Effective mass along ∇x from the ground state's density, in a hexagonal lattice with plane group p6

In the infinite continuum, H = −∇² + (∇²√ρ)/√ρ has ground state √ρ, where

ρ = 1 + 0.15 C₁ − 0.1 C₂ + 0.15 C₃ + 0.1 C₄
C₁ = cos x + cos y + cos(x − y)
C₂ = cos(2x − y) + cos(x − 2y) + cos(x + y)
C₃ = cos 2x + cos 2y + cos(2x − 2y)
C₄ = cos(3x − y) + cos(2x − 3y) + cos(x + 2y)

The coordinates are the phases of the reciprocal basis vectors, in which ∇² = ∂x² + ∂x∂y + ∂y². For small k along ∇x the lowest band is φ|k|². Bound φ = m/m*, which is also a mean-field condensate's superfluid fraction at this density.

Bounds are rounded outwards (lower ones down, upper ones up). Percentages come from the printed numbers.

For periodic u, the state √ρ exp(iκ(x + u)) has energy κ²J, where J = ⟨ρ|∇(x + u)|²⟩ is a mean over the cell. The best u is exact to order κ², so φ = min J. Subdividing the cell proves 0.09 ≤ ρ ≤ 1.91, so φ ≥ 0.09. By Cauchy–Schwarz, any conserved current also gives a lower bound. A uniform one gives φ ≥ 1/⟨1/ρ⟩ ≥ 0.80. At fixed x, ρ averages to 1 + 0.15 cos x + 0.15 cos 2x, so the best u(x) gives the harmonic mean of that, φ ≤ 0.980.

Any u has a residual r = ∇·ρ∇(x + u), and correcting it would lower J by exactly ⟨r (−∇·ρ∇)⁻¹ r⟩. Replacing ρ there by its extremes puts the minimum between J − R/0.09 and J − R/1.91, where R = ⟨r (−∇²)⁻¹ r⟩. These 32 waves are needed, with −∇²f = tf:

wave | t | mean square
f₁ = sin x | 1 | 1/2
f₂ = sin(x − y) | 1 | 1/2
f₃ = sin y | 1 | 1/2
f₄ = sin(2x − y) | 3 | 1/2
f₅ = sin(x + y) | 3 | 1/2
f₆ = sin 2x | 4 | 1/2
f₇ = sin(2x − 2y) | 4 | 1/2
f₈ = sin 2y | 4 | 1/2
f₉ = sin(3x − y) | 7 | 1/2
f₁₀ = sin(2x − 3y) | 7 | 1/2
f₁₁ = sin(x + 2y) | 7 | 1/2
f₁₂ = sin(x − 2y) | 3 | 1/2
f₁₃ = sin(3x − 2y) | 7 | 1/2
f₁₄ = sin(2x + y) | 7 | 1/2
f₁₅ = sin(x − 3y) | 7 | 1/2
f₁₆ = sin 3x | 9 | 1/2
f₁₇ = sin(3x − 3y) | 9 | 1/2
f₁₈ = sin 3y | 9 | 1/2
f₁₉ = sin(4x − 2y) | 12 | 1/2
f₂₀ = sin(2x + 2y) | 12 | 1/2
f₂₁ = sin(4x − y) | 13 | 1/2
f₂₂ = sin(4x − 3y) | 13 | 1/2
f₂₃ = sin(3x + y) | 13 | 1/2
f₂₄ = sin 4x | 16 | 1/2
f₂₅ = sin(4x − 4y) | 16 | 1/2
f₂₆ = sin(5x − 2y) | 19 | 1/2
f₂₇ = sin(5x − 3y) | 19 | 1/2
f₂₈ = sin(3x + 2y) | 19 | 1/2
f₂₉ = sin(5x − y) | 21 | 1/2
f₃₀ = sin(5x − 4y) | 21 | 1/2
f₃₁ = sin(4x + y) | 21 | 1/2
f₃₂ = sin(6x − 2y) | 28 | 1/2

∇x·∇C₁ = −f₁ − 0.5 f₂ − 0.5 f₃, ∇x·∇C₂ = −1.5 f₄ − 1.5 f₅, ∇x·∇C₃ = −2 f₆ − f₇ − f₈ and ∇x·∇C₄ = −2.5 f₉ − 0.5 f₁₀ − 2 f₁₁. So u = 0 has r = −0.15 f₁ − 0.075 f₂ − 0.075 f₃ + 0.15 f₄ + 0.15 f₅ − 0.3 f₆ − 0.15 f₇ − 0.15 f₈ − 0.25 f₉ − 0.05 f₁₀ − 0.2 f₁₁ and R = 0.15²×(1/2)/1 + 0.075²×(1/2)/1 + 0.075²×(1/2)/1 + 0.15²×(1/2)/3 + 0.15²×(1/2)/3 + 0.3²×(1/2)/4 + 0.15²×(1/2)/4 + 0.15²×(1/2)/4 + 0.25²×(1/2)/7 + 0.05²×(1/2)/7 + 0.2²×(1/2)/7 ≈ 0.04875, giving 0.458 ≤ φ ≤ 0.975, which gains nothing from below. Next vary u in f₁, f₄, f₆ and f₉.

−∇·(C₁∇f₁) = (1/4) f₂ + (1/4) f₃ + (3/4) f₄ + (3/4) f₅ + f₆
−∇·(C₂∇f₁) = (1/4) f₂ + (1/4) f₃ + (1/2) f₇ + (1/2) f₈ + (5/4) f₉ + (5/4) f₁₄
−∇·(C₃∇f₁) = (1/2) f₁ + f₁₁ + f₁₃ + (3/2) f₁₆
−∇·(C₄∇f₁) = (3/4) f₄ + (1/2) f₈ − (1/4) f₁₅ + (3/4) f₁₇ + (3/2) f₂₀ + (7/4) f₂₁
−∇·(C₁∇f₄) = (3/4) f₁ + (3/4) f₂ + (3/2) f₆ + (3/2) f₇ + (9/4) f₉ + (9/4) f₁₃
−∇·(C₂∇f₄) = (3/4) f₅ + (3/4) f₁₂ + (9/4) f₁₆ + (9/4) f₁₇ + 3 f₁₉
−∇·(C₃∇f₄) = (3/2) f₁₀ + (3/2) f₁₄ + 3 f₂₁ + 3 f₂₂
−∇·(C₄∇f₄) = (3/4) f₁ + (3/4) f₁₅ + (9/4) f₂₃ + 3 f₂₅ + (15/4) f₂₆
−∇·(C₁∇f₆) = f₁ + (3/2) f₄ + (3/2) f₅ + (5/2) f₉ + (5/2) f₁₄ + 3 f₁₆
−∇·(C₂∇f₆) = (1/2) f₂ + (1/2) f₃ + 2 f₁₁ + 2 f₁₃ + (7/2) f₂₁ + (7/2) f₂₃
−∇·(C₃∇f₆) = f₇ + f₈ + 3 f₁₉ + 3 f₂₀ + 4 f₂₄
−∇·(C₄∇f₆) = (1/2) f₂ + (3/2) f₁₈ + (5/2) f₂₂ + 4 f₂₈ + (9/2) f₂₉
−∇·(C₁∇f₉) = (9/4) f₄ + (5/2) f₆ + (13/4) f₁₃ + (15/4) f₁₆ + (9/2) f₁₉ + (19/4) f₂₁
−∇·(C₂∇f₉) = (5/4) f₁ + 2 f₇ + (11/4) f₁₄ + (17/4) f₂₂ + 5 f₂₄ + (23/4) f₂₆
−∇·(C₃∇f₉) = f₂ + (3/2) f₅ + 3 f₁₇ + 4 f₂₃ + (11/2) f₂₇ + 6 f₂₉
−∇·(C₄∇f₉) = (7/4) f₁₀ + (7/4) f₁₁ + (21/4) f₃₀ + (21/4) f₃₁ + 7 f₃₂

With coefficients c₁, c₄, c₆ and c₉, J = 1 + 0.15 c₁ − 0.15 c₄ + 0.3 c₆ + 0.25 c₉ + 0.5375 c₁² + 0.1875 c₁c₄ + 0.15 c₁c₆ − 0.125 c₁c₉ + 1.5 c₄² + 0.225 c₄c₆ + 0.3375 c₄c₉ + 2 c₆² + 0.375 c₆c₉ + 3.5 c₉². Near its minimum, u = −0.15 f₁ + 0.07 f₄ − 0.07 f₆ − 0.04 f₉ has J ≈ 0.969 and
r = 0.003625 f₁ − 0.075 f₂ − 0.076625 f₃ − 0.002625 f₄ + 0.196875 f₅ + 0.00175 f₆ − 0.17075 f₇ − 0.1395 f₈ + 0.013875 f₉ − 0.05875 f₁₀ − 0.1845 f₁₁ + 0.00525 f₁₂ + 0.004375 f₁₃ − 0.01925 f₁₄ − 0.009 f₁₅ + 0.1035 f₁₆ + 0.045 f₁₇ + 0.0105 f₁₈ + 0.0795 f₁₉ + 0.054 f₂₀ − 0.00125 f₂₁ − 0.031 f₂₂ − 0.01625 f₂₃ + 0.022 f₂₄ − 0.021 f₂₅ − 0.04925 f₂₆ + 0.033 f₂₇ + 0.028 f₂₈ + 0.0675 f₂₉ + 0.021 f₃₀ + 0.021 f₃₁ + 0.028 f₃₂.
Then R ≈ 0.0225 (its largest parts being 29% from f₅, 16% from f₇ and 13% from f₃), so 0.71 ≤ φ ≤ 0.96. The best u has the symmetry of ∇x·∇ρ, and all such waves up to a cutoff give:

symmetrized waves in u | J ≤ | φ ≥ | φ ≤ | width/(1 − φ) | time
15 with t ≤ 7 | 0.947 | 0.904 | 0.945 | 68% | 1 ms
36 with t ≤ 19 | 0.942 | 0.930 | 0.942 | 20% | 3 ms
81 with t ≤ 43 | 0.94018 | 0.93924 | 0.94014 | 1.5% | 1 ms
180 with t ≤ 97 | 0.940001 | 0.939932 | 0.939998 | 0.11% | 7 ms
384 with t ≤ 211 | 0.9399861 | 0.9399837 | 0.9399860 | 0.0038% | 17 ms

So 1.0638456 ≤ m*/m ≤ 1.0638483. Second order in ρ − 1 gives 1 − 0.04875, which is provably too high, by about 19% of 1 − φ.

Changing the modulation gives:

ρ | second order | certified φ
1 + 0.075 C₁ − 0.05 C₂ + 0.075 C₃ + 0.05 C₄ | 0.9878 | [0.9871, 0.9872]
1 − 0.075 C₁ + 0.05 C₂ − 0.075 C₃ − 0.05 C₄ | 0.9878 | [0.9877, 0.9878]
1 − 0.1 C₂ + 0.15 C₃ + 0.1 C₄ | 0.9681 | [0.9657, 0.9658]
1 + 0.15 C₁ + 0.15 C₃ + 0.1 C₄ | 0.9588 | [0.9623, 0.9624]
1 + 0.15 C₁ − 0.1 C₂ + 0.1 C₄ | 0.9681 | [0.9595, 0.9596]
1 + 0.15 C₁ − 0.1 C₂ + 0.15 C₃ | 0.9588 | [0.9535, 0.9536]